Ising model on the ABC-stacked triangular lattice, with J₁, J₂, J₃, J₄, J₆ and J₇

The infinite ABC-stacked triangular lattice consists of the integer points (x, y, z) with x − y ≡ z mod 3, with metric R² = x² + xy + y² + 4z². Each site has a spin σ = ±1, and H = Σ J σᵢσⱼ, counting each pair once, with couplings labelled by symmetry class.

class | R² | example | pairs per site
1 | 3 | (0,0,0) to (1,1,0) | 3
2 | 5 | (0,0,0) to (1,0,1) | 3
3 | 8 | (0,0,0) to (0,2,1) | 3
4 | 9 | (0,0,0) to (3,0,0) | 3
6 | 12 | (0,0,0) to (2,2,0) | 3
7 | 17 | (0,0,0) to (1,3,1), Δz = ±1 | 6

Bound the ground-state energy per site, E₀, for (J₁, J₂, J₃, J₄, J₆, J₇) = (4, 2, 1, −1, 1, −1), (20, 16, 7, 11, 2, −2), (20, 17, 6, 14, 15, 2), (4, 2, 1, −2, 1, 2) and (5, −5, 1, 3, 3, −1).

With spatial averages C = ⟨σᵢσⱼ⟩, the energy per site is E = 3J₁C₁ + 3J₂C₂ + 3J₃C₃ + 3J₄C₄ + 3J₆C₆ + 6J₇C₇. An inequality that holds in every state of a small cluster can be averaged over all the cluster's symmetry images. That makes it a linear constraint on these moments in any configuration, periodic or not. Below, a, b, c, … are the values on a cluster's sites, in order, and brackets give the classes of their pairs. Each step adds a constraint that the last optimum violates, and minimizes E again. The steps were picked from a wider search, with the final certificate known.

For (4, 2, 1, −1, 1, −1), E = 12C₁ + 6C₂ + 3C₃ − 3C₄ + 3C₆ − 6C₇. Term by term, E ≥ −33 at the moments (C₁, C₂, C₃, C₄, C₆, C₇) = (−1, −1, −1, 1, −1, 1).
On the equilateral triangle a (2,−1,0), b (0,0,0), c (1,1,0) [all pairs in class 1], ⟨(a+b+c)²⟩ = 3 + 6C₁ ≥ 1, as the sum is odd, so L₁ = 1 + 3C₁ ≥ 0. It was −2 at the last optimum; now linear programming gives E ≥ −25 at (−1/3, −1, −1, 1, −1, 1).
On the triangle a (0,0,0), b (3,0,0), c (0,−1,1) [ac in class 2; ab in 4; bc in 7], (a−b+c)² ≥ 1 gives L₂ = 1 + C₂ − C₄ − C₇ ≥ 0. It was −2; now E ≥ −19 at (−1/3, −1, −1, −1, −1, 1).
On (0,0,0), (2,2,0), (0,2,1) [ac, bc in 3; ab in 6], (a+b+c)² ≥ 1 gives L₃ = 1 + 2C₃ + C₆ ≥ 0. It was −2; now E ≥ −16 at (−1/3, −1, 0, −1, −1, 1).
On (2,−1,0), (0,0,0), (1,3,1) [ab in 1; ac, bc in 7], (a+b−c)² ≥ 1 gives L₄ = 1 + C₁ − 2C₇ ≥ 0. It was −4/3; now E ≥ −14 at (−1/3, −1, 0, −1/3, −1, 1/3).
On (0,0,0), (1,1,0), (1,0,1) [ab in 1; ac, bc in 2], (a+b+c)² ≥ 1 gives L₅ = 1 + C₁ + 2C₂ ≥ 0. It was −4/3; now E ≥ −12 at (−1/3, −1/3, 0, 1/3, −1, 1/3).
On (4,−2,0), (0,0,0), (2,2,0) [all pairs in class 6], (a+b+c)² ≥ 1 gives L₆ = 1 + 3C₆ ≥ 0. It was −2; now E ≥ −11 at (−1/3, −1/3, −1/3, 1/3, −1/3, 1/3).
On a (0,0,0), b (1,1,0), c (−1,2,0), d (1,0,1), e (0,2,1) [ab, ac, bc, de in 1; ad, bd, be, ce in 2; ae, cd in 3], ⟨(a+b+c+d+e)²⟩ = 5 + 8C₁ + 8C₂ + 4C₃ ≥ 1, so L₇ = 1 + 2C₁ + 2C₂ + C₃ ≥ 0. It was −2/3; now E ≥ −10 at (−1/3, 0, −1/3, 2/3, −1/3, 1/3).
The certificate is E + 10 = (5/2)L₁ + 3L₂ + (3/4)L₃ + (3/2)L₄ + (3/4)L₆ + (3/2)L₇, in which no term is negative. From above, a search of periodic cells suggests σ = −1 only where y + 4z ≡ 0, 1, 3, 6 mod 8 (8-site cell). Per cell 16 of 24, 12 of 24, 16 of 24, 4 of 24, 16 of 24 and 16 of 48 pairs are antiparallel, which matches the optimum, so E₀ = −10.
Relative to the ordering energy (a uniformly random configuration’s energy minus this one’s), 10, the gap went 230%, 150%, 90%, 60%, 40%, 20%, 10%, 0, and dropping one constraint reopens it to 30% (L₁), 10% (L₂), 10% (L₃), 20% (L₄), 15% (L₆) or 10% (L₇). For general couplings the multipliers are (2J₁ − 2J₂ − 3J₄ + 2J₇)/2 on L₁, −3J₄ on L₂, (6J₃ − 3J₂ − 3J₄)/4 on L₃, (3J₄ − 6J₇)/2 on L₄, (J₂ − 2J₃ + J₄ + 4J₆)/4 on L₆ and (3J₂ + 3J₄)/2 on L₇. Varying J₄ alone, the proof holds for −2 ≤ J₄ ≤ 0.

For (20, 16, 7, 11, 2, −2), E = 60C₁ + 48C₂ + 21C₃ + 33C₄ + 6C₆ − 12C₇. With L₁ to L₇, E ≥ −68 at (−1/3, −1/3, 1/3, −1, −1/3, 1/3).
On (0,0,0), (3,0,0), (0,3,0) [all pairs in class 4], (a+b+c)² ≥ 1 gives L₈ = 1 + 3C₄ ≥ 0. It was −2; now E ≥ −46 at (−1/3, −1/3, 1/3, −1/3, −1/3, 1/3).
On a (0,0,0), b (3,0,0), c (1,1,0), d (0,−1,1), e (1,0,1), f (−1,1,1), g (0,2,1) [ac, bc, de, df, ef, eg, fg in 1; ad, ae, af, ce, cg in 2; ag, be, cf in 3; ab, dg in 4; bg, cd in a further class 5, with R² = 11; bd, bf in 7], ⟨(a−b+c+d+e+f+g)²⟩ = 7 + 10C₁ + 10C₂ + 2C₃ − 4C₇ ≥ 1, so L₉ = 3 + 5C₁ + 5C₂ + C₃ − 2C₇ ≥ 0. It was −2/3; now E ≥ −134/3 at (−1/3, −1/9, −1/9, −1/3, −1/3, 1/3).
On a (1,−2,0), b (0,0,0), c (3,0,0), d (1,1,0), e (−1,2,0), f (1,0,1) [ab, bd, be, cd, de in 1; bf, df in 2; af, cf, ef in 3; ad, bc in 4; ac, ae, ce in 6], ⟨(a+b+c+d+e+2f)²⟩ = 9 + 10C₁ + 8C₂ + 12C₃ + 4C₄ + 6C₆ ≥ 1, so L₁₀ = 4 + 5C₁ + 4C₂ + 6C₃ + 2C₄ + 3C₆ ≥ 0. It was −4/9; now E ≥ −44 at (−1/3, −1/6, 0, −1/3, −1/3, 1/4).
On a (1,−2,0), b (2,−1,0), c (0,0,0), d (3,0,0), e (1,1,0), f (−1,2,0), g (1,0,1) [ab, ac, bc, bd, be, ce, cf, de, ef in 1; bg, cg, eg in 2; ag, dg, fg in 3; ae, bf, cd in 4; ad, af, df in 6], ⟨(a+b+c+d+e+f+g)²⟩ = 7 + 18C₁ + 6C₂ + 6C₃ + 6C₄ + 6C₆ ≥ 1, so L₁₁ = 1 + 3C₁ + C₂ + C₃ + C₄ + C₆ ≥ 0. It was −5/6; now E ≥ −40 at (0, −1/3, −1/3, −1/3, 0, 1/2).
On a (0,0,0), b (3,0,0), c (1,1,0), d (−1,2,0), e (0,−1,1), f (1,0,1), g (−1,1,1), k (0,2,1) [ac, ad, bc, cd, ef, eg, fg, fk, gk in 1; ae, af, ag, cf, ck, dg, dk in 2; ak, bf, cg, df in 3; ab, ek in 4; bk, ce, de in 5; bd in 6; be, bg in 7], ⟨(a−b+c+d+e+f+g+2k)²⟩ = 11 + 18C₁ + 18C₂ + 6C₃ + 2C₄ − 2C₆ − 4C₇ ≥ 1, so L₁₂ = 5 + 9C₁ + 9C₂ + 3C₃ + C₄ − C₆ − 2C₇ ≥ 0. It was −1/3; now E ≥ −118/3 at (1/9, −5/9, −1/9, −1/3, −1/3, 1/3).
The certificate is E + 118/3 = (1/10)L₆ + (47/6)L₈ + (37/10)L₉ + (4/5)L₁₀ + (28/5)L₁₁ + (23/10)L₁₂. Take σ = −1 only where 2x − y + z ≡ 0, 1, 2 mod 6 (6-site cell). Per cell 8 of 18, 14 of 18, 10 of 18, 12 of 18, 12 of 18 and 12 of 36 pairs are antiparallel, which matches the optimum, so E₀ = −118/3.
Relative to the ordering energy, 118/3, the gap went 73%, 17%, 14%, 12%, 1.7%, 0, and dropping one constraint reopens it to 40% (L₈), 1.6% (L₉), 1.7% (L₁₀), 12% (L₁₁) or 1.7% (L₁₂). Dropping just L₆ costs nothing. As C₂ = −5/9 + (11/30)L₆ + (1/18)L₈ − (13/30)L₉ − (1/15)L₁₀ − (7/15)L₁₁ + (13/30)L₁₂, any configuration within ε of E₀ has −5/9 − (13/111)ε ≤ C₂ ≤ −5/9 + (11/3)ε.

For (20, 17, 6, 14, 15, 2), E = 60C₁ + 51C₂ + 18C₃ + 42C₄ + 45C₆ + 12C₇. With L₁ to L₁₂, E ≥ −194/3 at (1/9, −5/9, −1/9, −1/3, −1/3, −1).
On the sites of L₄, (a+b+c)² ≥ 1 gives L₁₃ = 1 + C₁ + 2C₇ ≥ 0. It was −8/9; now E ≥ −178/3 at (1/9, −5/9, −1/9, −1/3, −1/3, −5/9).
On a (0,0,0), b (3,0,0), c (−1,2,0), d (2,2,0), e (−1,1,1) [ac, bd in 1; ae, ce in 2; ab, cd in 4; ad, bc in 6; be, de in 7], ⟨(a+b+c+d+e)²⟩ = 5 + 4C₁ + 4C₂ + 4C₄ + 4C₆ + 4C₇ ≥ 1, so L₁₄ = 1 + C₁ + C₂ + C₄ + C₆ + C₇ ≥ 0. It was −2/3; now E ≥ −154/3 at (1/9, −5/9, −1/9, −1/3, −1/3, 1/9).
On a (1,−2,0), b (2,−1,0), c (0,0,0), d (3,0,0), e (1,1,0), f (0,−1,1), g (1,0,1), k (2,1,1), l (0,2,1), add these lines, whose means follow the arrows:
  ac + bc + bd + ce + de + fg + gk − gl → 6C₁
  2cg + af + bg + cf + dk + eg + ek → 8C₂
  2dg + ag − cl → 2C₃
  2cd + ae → 3C₄
  ad + fk → 2C₆
  ak + df → 2C₇
  ck + ef − (bl + dl) → 0, in class 5
Over 2⁹ states the least sum is −5, so L₁₅ = 5 + 6C₁ + 8C₂ + 2C₃ + 3C₄ + 2C₆ + 2C₇ ≥ 0. It was −4/9; now E ≥ −99/2 at (0, −1/2, 1/6, −1/3, −1/3, 1/6).
The certificate is E + 99/2 = (9/4)L₅ + (31/4)L₆ + (43/8)L₈ + (39/4)L₁₁ + (15/4)L₁₄ + (33/8)L₁₅. Take σ = −1 only where 4x + 3y − z ≡ 0, 1, 2, 3 mod 8 (8-site cell). Per cell 12 of 24, 18 of 24, 10 of 24, 16 of 24, 16 of 24 and 20 of 48 pairs are antiparallel, which matches the optimum, so E₀ = −99/2.
Relative to the ordering energy, 99/2, the gap went 31%, 20%, 3.7%, 0, and dropping one constraint reopens it to 0.43% (L₅), 27% (L₆), 21% (L₈), 12% (L₁₁), 5.1% (L₁₄) or 3.7% (L₁₅). The simpler choice of σ = −1 only where 2x − y + z ≡ 0, 1, 2 mod 6 (6-site cell) has moments (1/9, −5/9, −1/9, −1/3, −1/3, 1/3), so the certificate's nonzero term is L₁₄ = 2/9, and it lies (15/4)·(2/9) = 5/6 above the lower bound.

For (4, 2, 1, −2, 1, 2), E = 12C₁ + 6C₂ + 3C₃ − 6C₄ + 3C₆ + 12C₇. With L₁ to L₁₅, E ≥ −16 at (−1/3, −1/3, 1/3, 1, −1/3, −1/3).
On (0,0,0), (3,0,0), (1,3,1) [ab in 4; bc in 5; ac in 7], (a−b+c)² ≥ 1 gives 1 − C₄ + C₇ − C₅ ≥ 0. On a (0,0,0), b (2,2,0), c (−2,4,0), d (1,0,1), e (2,1,1) [de in 1; ad, be in 2; ae, bd in 5; ab, ac, bc in 6; cd, ce in 7], ⟨(a+b+c+d+e)²⟩ = 5 + 2C₁ + 4C₂ + 6C₆ + 4C₇ + 4C₅ ≥ 1, so 2 + C₁ + 2C₂ + 3C₆ + 2C₇ + 2C₅ ≥ 0. Adding these two with weights 2 and 1 cancels C₅ and leaves L₁₆ = 4 + C₁ + 2C₂ − 2C₄ + 3C₆ + 4C₇ ≥ 0. It was −4/3; now E ≥ −108/7 at (−1/3, 1/21, −3/7, 1, −1/7, −1/3).
On the sites of L₁₄, ⟨(b+d+e−a−c)²⟩ = 5 + 4C₁ − 4C₂ − 4C₄ − 4C₆ + 4C₇ ≥ 1, so L₁₇ = 1 + C₁ − C₂ − C₄ − C₆ + C₇ ≥ 0. It was −4/7; now E ≥ −14 at (−1/3, 0, −1/3, 2/3, −1/3, −1/3).
On the sites of L₁₅, add:
  ab + ac + bc + be + ce + gk + gl + kl → 8C₁
  bg + cg + eg + ek + el → 5C₂
  ag + bk + cl → 3C₃
  ae − 2fl → −C₄
  2df + ak + al → 4C₇
  bl + ck − 2dl → 0, in class 5
Over 2⁹ states the least sum is −5, so L₁₈ = 5 + 8C₁ + 5C₂ + 3C₃ − C₄ + 4C₇ ≥ 0. It was −2/3; now E ≥ −40/3 at (−1/3, −1/9, −1/9, 1, −1/3, −1/9).
The certificate is E + 40/3 = (1/6)L₁ + (1/6)L₆ + (3/2)L₁₆ + 2L₁₇ + L₁₈. Take σ = −1 only where 2x + z ≡ 0, 1, 2 mod 6 (6-site cell). Per cell 12 of 18, 10 of 18, 10 of 18, 0 of 18, 12 of 18 and 20 of 36 pairs are antiparallel, which matches the optimum, so E₀ = −40/3.
Relative to the ordering energy, 40/3, the gap went 20%, 16%, 5.0%, 0, and dropping one constraint reopens it to 1.3% (L₁), 0.31% (L₆), 18% (L₁₆), 9.2% (L₁₇) or 5.0% (L₁₈). The simpler choice of σ = −1 only where z ≡ 0 mod 2 (2-site cell) has moments (1, −1, −1, 1, 1, −1), so the certificate's nonzero terms are L₁ = 4 and L₆ = 4, and it lies (1/6)·4 + (1/6)·4 = 4/3 above the lower bound.

For (5, −5, 1, 3, 3, −1), E = 15C₁ − 15C₂ + 3C₃ + 9C₄ + 9C₆ − 6C₇. With L₁ to L₁₈, E ≥ −29 at (−1/3, 1, −1/3, −1/3, −1/3, 1/3).
On the sites of L₅, (a+b−c)² ≥ 1 gives L₁₉ = 1 + C₁ − 2C₂ ≥ 0. It was −4/3; now E ≥ −127/7 at (−1/7, 3/7, −1/3, −1/3, −1/3, 3/7).
On the sites of L₁₄, ⟨(a+b+c+d−e)²⟩ = 5 + 4C₁ − 4C₂ + 4C₄ + 4C₆ − 4C₇ ≥ 1, so L₂₀ = 1 + C₁ − C₂ + C₄ + C₆ − C₇ ≥ 0. It was −2/3; now E ≥ −99/7 at (−1/7, 3/7, −1/3, −1/3, −1/3, −5/21).
On the centred hexagon a (2,−1,0), b (0,0,0), c (3,0,0), d (1,1,0), e (−1,2,0), f (2,2,0), g (0,3,0) [ab, ac, ad, bd, be, cd, cf, de, df, dg, eg, fg in 1; ae, af, bc, bg, cg, ef in 4; ag, bf, ce in 6], ⟨(a+b+c+d+e+f+g)²⟩ = 7 + 24C₁ + 12C₄ + 6C₆ ≥ 1, so L₂₁ = 1 + 4C₁ + 2C₄ + C₆ ≥ 0. It was −4/7; now E ≥ −27/2 at (0, 1/2, −1/3, −1/3, −1/3, −1/6).
On a (0,0,0), b (3,0,0), c (−1,2,0), d (2,2,0), e (0,3,0), f (1,0,1), g (−1,1,1), k (2,1,1), l (0,2,1), m (1,3,1), add:
  ac + bd + ce + fg + lm − (fl + kl) → 3C₁
  −(af + bk + cg + cl + dk + dm + em) − 2(ag + el) → −11C₂
  bf + cf + ek → 3C₃
  cd → C₄
  ad + bc + gm → 3C₆
  −(am + dg) → −2C₇
  ef − cm → 0, in class 5
Over 2¹⁰ states the least sum is −7, so L₂₂ = 7 + 3C₁ − 11C₂ + 3C₃ + C₄ + 3C₆ − 2C₇ ≥ 0. It was −1/2; now E ≥ −13 at (−1/3, 1/3, −1/3, 1/3, −1/3, 1/3).
The certificate is E + 13 = 4L₂₀ + 2L₂₁ + L₂₂. Take σ = −1 only where y ≡ 0, 1 mod 4 (4-site cell). Per cell 8 of 12, 4 of 12, 8 of 12, 4 of 12, 8 of 12 and 8 of 24 pairs are antiparallel, which matches the optimum, so E₀ = −13.
Relative to the ordering energy, 13, the gap went 123%, 40%, 8.8%, 3.8%, 0, and dropping one constraint reopens it to 21% (L₂₀), 8.8% (L₂₁) or 3.8% (L₂₂). The simpler choice of σ = −1 only where x + z ≡ 0 mod 2 (2-site cell) has moments (−1/3, 1/3, −1, −1/3, 1, 1/3), so the certificate's nonzero terms are L₂₀ = 2/3 and L₂₂ = 4/3, and it lies 4·(2/3) + 4/3 = 4 above the lower bound.

The searches whose results were kept took 0.6 s, with candidate clusters and inequalities already listed.